Bound states of a network with four attractive vertices and three leads

The wires are AC, AF, BC, EF of length 1; AB, AD, BE, CD, DF of length 2. Half-infinite leads start at A, C and D. A continuous ψ has the energy ∫ψ′² + Σαψ(vertex)², with α = −1 at B, D, E and F; α = 0 at A and C. Count the levels λ = −κ² below the continuum, and bound them.

Bounds on λ and κ are rounded outwards (lower ones down, upper ones up), and for the supersolution κ coth κℓ is rounded down and κ/sinh κℓ up. Percentages and factors come from the printed bounds, and are rounded up.

For given vertex values, named after the vertices, the least energy is approached with ψ linear on the wires and nearly constant on the leads:

3A² + B² + 5C²/2 + D²/2 + E²/2 + 3F²/2 − AB − 2AC − AD − 2AF − 2BC − BE − CD − DF − 2EF
= (1/2)(E − B − 2F)² + (1/2)(B − A − 2C − 2F)² + (5/2)(A − 4C/5 − D/5 − 4F/5)² − (11/10)(C + 9D/11 + 36F/11)² + (25/22)(D + 9F/5)² + 4F².

With one negative square, there is exactly one negative level.

Cutting every wire at its midpoint lowers all levels, and forcing ψ = 0 at a vertex's neighbours raises the lowest. Either way, each attractive vertex is left at the centre of a star, whose κ solves one equation.

vertex | cut star | pinned star
B | κ[tanh(κ/2) + 2 tanh(κ)] = 1, κ ≤ 0.67 | unbound: Σ1/ℓ = 2 ≥ 1
D | κ[1 + 3 tanh(κ)] = 1, κ ≤ 0.445 | unbound: Σ1/ℓ = 3/2 ≥ 1
E | κ[tanh(κ/2) + tanh(κ)] = 1, κ ≤ 0.888 | unbound: Σ1/ℓ = 3/2 ≥ 1
F | κ[2 tanh(κ/2) + tanh(κ)] = 1, κ ≤ 0.745 | unbound: Σ1/ℓ = 5/2 ≥ 1

So λ₁ ≥ −0.789. No pinned star binds, though the network does.

For given vertex values, the least energy plus κ²∫ψ² is a quadratic form. Its matrix Q has the diagonal α + κ×(leads) + Σκ coth κℓ and the off-diagonals −κ/sinh κℓ. At κ = 0.6, (κ coth κℓ, κ/sinh κℓ) is (1.117, 0.943) for ℓ = 1; (0.719, 0.398) for ℓ = 2. Rounded down and applied to (14, 24, 12, 14, 50, 34), Q gives

A: 4.272×14 − 0.398×(24 + 14) − 0.943×(12 + 34) = 1.306
B: 1.555×24 − 0.398×(14 + 50) − 0.943×12 = 0.532
C: 3.553×12 − 0.943×(14 + 24) − 0.398×14 = 1.23
D: 1.757×14 − 0.398×(14 + 12 + 34) = 0.718
E: 0.836×50 − 0.398×24 − 0.943×34 = 0.186
F: 1.953×34 − 0.943×(14 + 50) − 0.398×14 = 0.478

Such a positive vector with no negative row (a supersolution) makes Q positive semidefinite, so λ₁ ≥ −0.36. In general Q has one negative pivot for each level below −κ². Take the pivots from A to F.

At κ = 0.59 they are 4.24, 1.50, 2.61, 1.59, 0.688, 0.00016, and at 0.589 the negative one is F's −0.0076, so −0.3481 ≤ λ₁ ≤ −0.3469.

Against that upper bound, κ² of the deepest cut star overstates the binding energy by at most a factor of 2.3, and the supersolution, with κ set just above the numerical ground state's, overstates it by at most 3.8%.

With R the inverse of the zero-energy form's matrix, changing one α by −1/Rᵥᵥ makes that form singular, and a level passes through zero.

vertex | α | Rᵥᵥ | the count becomes
A | 0 | 1/4 | 2 for α < −4
B | −1 | 81/100 | 2 for α < −181/81 ≈ −2.23
C | 0 | 49/100 | 2 for α < −100/49 ≈ −2.04
D | −1 | 169/100 | 2 for α < −269/169 ≈ −1.59
E | −1 | 121/100 | 2 for α < −221/121 ≈ −1.83
F | −1 | 1/4 | 2 for α < −5